Random isotopes in a harmonic two-leg ladder: the zero-point energy

Atoms of mass 1 on the infinite two-leg ladder have one displacement x each. A site has 2 leg bonds and 1 rung bond. A bond costs ½K(x_i − x_j)², with K = 2 (leg) and 1 (rung), and each site has a tether x². Independently, with probability 1/2, each atom has its mass multiplied by 2.
Bound the quantum ground-state energy per atom, e, with ħ = 1.

Bounds and ranges, including those in percent, are rounded outwards (lower ends down, upper ends up). Gaps and other percentages come from the printed bounds.

Let ξ = 1 or 1/2 be the factor on an atom's inverse mass, so that ξ_k = ⟨ξᵏ⟩ = 3/4, 5/8, 9/16, 17/32, 33/64. With D the force-constant matrix in mass-weighted coordinates, e = ½ tr √D per atom. This is 1.288452 to 1.288453 if every ξ = 1, and 0.911073 to 0.911074 if every ξ = 1/2. It is jointly concave in the ξ's and, as a trace norm, jointly convex in their square roots. By Jensen's inequality, the uniform crystal with ξ = 3/4 gives e ≤ 1.1159, and that with ξ = 0.7285 ≤ ⟨√ξ⟩² gives e ≥ 1.0997. The latter is also the energy of two pure domains, up to rounding.

At most μ₀ = 1 mode per atom can have ω > 0. The moments μ_k = tr Dᵏ per atom are sums over closed walks on the atoms. Staying has the weight 7/m, and stepping along a bond −K/m. Using one atom j times brings a factor ξ_j:
μ₁ = 7ξ₁ = 21/4
μ₂ = 49ξ₂ + 9ξ₁² = 571/16
μ₃ = 343ξ₃ + 189ξ₁ξ₂ = 9009/32
μ₄ = 2401ξ₄ + 1764ξ₁ξ₃ + 915ξ₂² + 96ξ₁²ξ₂ + 16ξ₁⁴ = 154621/64
μ₅ = 16807ξ₅ + 15435ξ₁ξ₄ + 16590ξ₂ξ₃ + 1680ξ₁²ξ₃ + 1680ξ₁ξ₂² + 560ξ₁³ξ₂ = 2792937/128

Now 2e sums ω over the modes, and μ_k sums ω²ᵏ. By Hölder's inequality, e ≤ ½√(μ₀μ₁) ≤ 1.1457 and e ≥ ½√(μ₁³/μ₂) ≥ 1.0068. Polynomials that are nonnegative for ω ≥ 0 and have no odd power beyond ω, summed over the modes, do better:
(ω − 1.5)²(ω − 3)²(ω² + 9ω + 24.75) = ω⁶ − 27ω⁴ + 379.6875ω² − 820.125ω + 501.1875 ≥ 0, so 1640.25e ≤ 501.1875μ₀ + 379.6875μ₁ − 27μ₂ + μ₃, or e ≤ 1.1051.
ω(ω − 2)²(ω − 3)²(31ω³ + 310ω² + 1111ω + 1500) = 31ω⁸ − 842ω⁶ + 8623ω⁴ − 50004ω² + 54000ω ≥ 0, so 108000e ≥ 50004μ₁ − 8623μ₂ + 842μ₃ − 31μ₄, or e ≥ 1.0828.

Such polynomials with n double roots need the moments up to μ_2n, and the best roots are Gauss nodes. The moments are exact, from an expansion in the fluctuations of ξ with the listed number of terms.
n | μ_2n/μ_(2n−1) | terms | e ≥ | e ≤ | gap/upper bound | seconds from n − 1 to n
2 | 8.58 | 215 | 1.0832 | 1.1039 | 1.9% | 0.003
3 | 9.34 | 847 | 1.0961 | 1.1008 | 0.43% | 0.004
4 | 9.76 | 2974 | 1.09923 | 1.10033 | 0.10% | 0.007
5 | 10.0 | 9542 | 1.099958 | 1.100243 | 0.026% | 0.02
6 | 10.2 | 29630 | 1.100163 | 1.100228 | 0.0059% | 0.06
8 | 10.5 | 257894 | 1.100219 | 1.100224 | 0.00045% | 0.7
In all, 1.100219 ≤ e ≤ 1.100224.

The random mixture lies 0.041% to 0.042% above two pure domains, so zero-point motion strictly favours demixing. At other probabilities, with n = 9:
probability | μ₁ | μ₂ | e ≥ | e ≤ | excess over domains
0.1 | 6.65 | 53.4475 | 1.250881 | 1.250883 | 0.013% to 0.014%
0.25 | 6.125 | 46.703125 | 1.194454 | 1.194456 | 0.028% to 0.030%
0.75 | 4.375 | 24.953125 | 1.005760 | 1.005762 | 0.033% to 0.035%
0.9 | 3.85 | 18.6475 | 0.948974 | 0.948977 | 0.017% to 0.018%